28 free fermions in a heptomino

A · · ·
B · · ·
C D E F
G · · ·

A to G are unit squares. Spinless fermions fill the lowest 28 levels λₙ of the continuum −∇² in their union, which has hard walls. Bound each level and the total energy. How evenly do they spread?

Bounds are rounded outwards (lower ones down, upper ones up). Gaps and percentages come from the printed bounds.

With area 7, the Li–Yau bound on the sum is 2π×28²/7 ≥ 703.7. Cutting the region into rectangles, and freeing each side that isn't entirely wall, lowers every level. A rectangle's levels are π² times the sum of (half-waves/length)² along x and y:

piece | size | hard on | levels/π²
AB | 1×2 | left, right, top | 1 + (1/4)² = 17/16; 1 + (3/4)² = 25/16; 1 + (5/4)² = 41/16; 1 + (7/4)² = 65/16; 2² + (1/4)² = 65/16; 2² + (3/4)² = 73/16; 2² + (5/4)² = 89/16; 1 + (9/4)² = 97/16; too high: 2² + (7/4)² = 113/16
C | 1×1 | left | (1/2)² + 0 = 1/4; (1/2)² + 1 = 5/4; (3/2)² + 0 = 9/4; (3/2)² + 1 = 13/4; (1/2)² + 2² = 17/4; (3/2)² + 2² = 25/4; (5/2)² + 0 = 25/4; too high: (5/2)² + 1 = 29/4
DEF | 3×1 | right, bottom, top | (1/6)² + 1 = 37/36; (1/2)² + 1 = 5/4; (5/6)² + 1 = 61/36; (7/6)² + 1 = 85/36; (3/2)² + 1 = 13/4; (1/6)² + 2² = 145/36; (1/2)² + 2² = 17/4; (11/6)² + 1 = 157/36; (5/6)² + 2² = 169/36; (7/6)² + 2² = 193/36; (13/6)² + 1 = 205/36; (3/2)² + 2² = 25/4; too high: (5/2)² + 1 = 29/4
G | 1×1 | left, right, bottom | 1 + (1/2)² = 5/4; 1 + (3/2)² = 13/4; 2² + (1/2)² = 17/4; 2² + (3/2)² = 25/4; too high: 1 + (5/2)² = 29/4

Hard partitions raise every level:

piece | size | levels/π²
ABCG | 1×4 | 1 + (1/4)² = 17/16; 1 + (1/2)² = 5/4; 1 + (3/4)² = 25/16; 1 + 1 = 2; 1 + (5/4)² = 41/16; 1 + (3/2)² = 13/4; 1 + (7/4)² = 65/16; 2² + (1/4)² = 65/16; 2² + (1/2)² = 17/4; 2² + (3/4)² = 73/16; 1 + 2² = 5; 2² + 1 = 5; 2² + (5/4)² = 89/16; 1 + (9/4)² = 97/16; 2² + (3/2)² = 25/4; 2² + (7/4)² = 113/16; too high: 1 + (5/2)² = 29/4
DEF | 3×1 | (1/3)² + 1 = 10/9; (2/3)² + 1 = 13/9; 1 + 1 = 2; (4/3)² + 1 = 25/9; (5/3)² + 1 = 34/9; (1/3)² + 2² = 37/9; (2/3)² + 2² = 40/9; 1 + 2² = 5; 2² + 1 = 5; (4/3)² + 2² = 52/9; (7/3)² + 1 = 58/9; (5/3)² + 2² = 61/9; too high: 2² + 2² = 8

Crouzeix–Raviart levels μₙ on triangles of diameter at most h give 1/λₙ ≤ 1/μₙ + (0.1893h)² (Liu). This proves λ₃₂ ≥ 77.4, which lets the Lehmann–Goerisch method turn 31 piecewise polynomial Ritz functions into lower bounds. Level by level, there are four lower bounds and two upper ones:

n | ≥ cut | ≥ enclosing 4×4 box | ≥ Liu | ≥ Lehmann | ≤ Ritz | ≤ partitioned
1 | 2.46 | 1.23 | 7.94 | 7.99938 | 7.99941 | 10.49
2 | 10.14 | 3.08 | 10.88 | 10.91262 | 10.91263 | 10.97
3 | 10.48 | 3.08 | 11.73 | 11.77466 | 11.77467 | 12.34
4 | 12.33 | 4.93 | 13.68 | 13.72877 | 13.72878 | 14.26
5 | 12.33 | 6.16 | 14.95 | 15.02773 | 15.02775 | 15.43
6 | 12.33 | 6.16 | 17.35 | 17.42863 | 17.42865 | 19.74
7 | 15.42 | 8.01 | 19.64 | 19.73920 | 19.73921 | 19.74
8 | 16.72 | 8.01 | 23.81 | 23.96469 | 23.96471 | 25.30
9 | 22.20 | 10.48 | 24.75 | 24.93246 | 24.93248 | 27.42
10 | 23.30 | 10.48 | 30.15 | 30.37435 | 30.37438 | 32.08
11 | 25.29 | 11.10 | 31.68 | 31.95160 | 31.95164 | 37.29
12 | 32.07 | 12.33 | 37.83 | 38.15874 | 38.15881 | 40.10
13 | 32.07 | 12.33 | 38.47 | 38.87108 | 38.87124 | 40.10
14 | 32.07 | 15.42 | 39.84 | 40.20280 | 40.20292 | 40.58
15 | 39.75 | 15.42 | 40.50 | 40.83393 | 40.83411 | 41.95
16 | 40.09 | 16.03 | 41.72 | 42.07678 | 42.07697 | 43.87
17 | 40.09 | 16.03 | 43.61 | 44.00657 | 44.00678 | 45.04
18 | 41.94 | 17.88 | 45.28 | 45.72791 | 45.72810 | 49.35
19 | 41.94 | 17.88 | 46.89 | 47.35726 | 47.35749 | 49.35
20 | 41.94 | 19.73 | 48.81 | 49.34786 | 49.34812 | 49.35
21 | 43.04 | 20.97 | 48.81 | 49.34786 | 49.34812 | 49.35
22 | 45.03 | 20.97 | 51.31 | 51.97655 | 51.97687 | 54.90
23 | 46.33 | 22.82 | 55.16 | 55.87310 | 55.87350 | 57.03
24 | 52.91 | 22.82 | 56.90 | 57.63410 | 57.63474 | 59.84
25 | 54.89 | 24.67 | 58.80 | 59.56609 | 59.56711 | 61.69
26 | 56.20 | 24.67 | 59.82 | 60.68368 | 60.68446 | 63.61
27 | 59.83 | 25.29 | 63.22 | 64.21235 | 64.21329 | 66.90
28 | 61.68 | 25.29 | 66.82 | 67.93725 | 67.93948 | 69.71

Below, bracketing sums the cut and partitioned columns, and the finer Liu row and the last row sum theirs. The other rows are separate runs. Rows with a polynomial degree use Lehmann–Goerisch and Ritz, on meshes that are plain or graded towards the re-entrant corners. Liu's totals are compared with the last upper bound.

method | size | total ≥ | total ≤ | gap/upper | time
bracketing | 4 and 2 pieces | 924 | 1108 | 17% | –
Liu, h = 0.25 | 640 edges | 909.2 | – | 14% | 0.1 s
Liu, h = 0.063 | 10624 edges | 1050 | – | 1.1% | 2.2 s
degree 2 | 193 functions | no bound, as Ritz value 31 is 78.78 | 1098 | – | 20 ms
degree 3 | 457 functions | 1052 | 1065 | 1.2% | 70 ms
degree 3, graded | 661 functions | 1054.8 | 1064.2 | 0.88% | 0.1 s
degree 5, graded | 2481 functions | 1061.6480 | 1061.6565 | 0.00080% | 0.3 s

A uniform gas would have 4.00 particles per unit area. The trial determinant has these densities, uncertified:

3.63    ·    ·    ·
4.15    ·    ·    ·
4.60 4.17 4.15 3.63
3.67    ·    ·    ·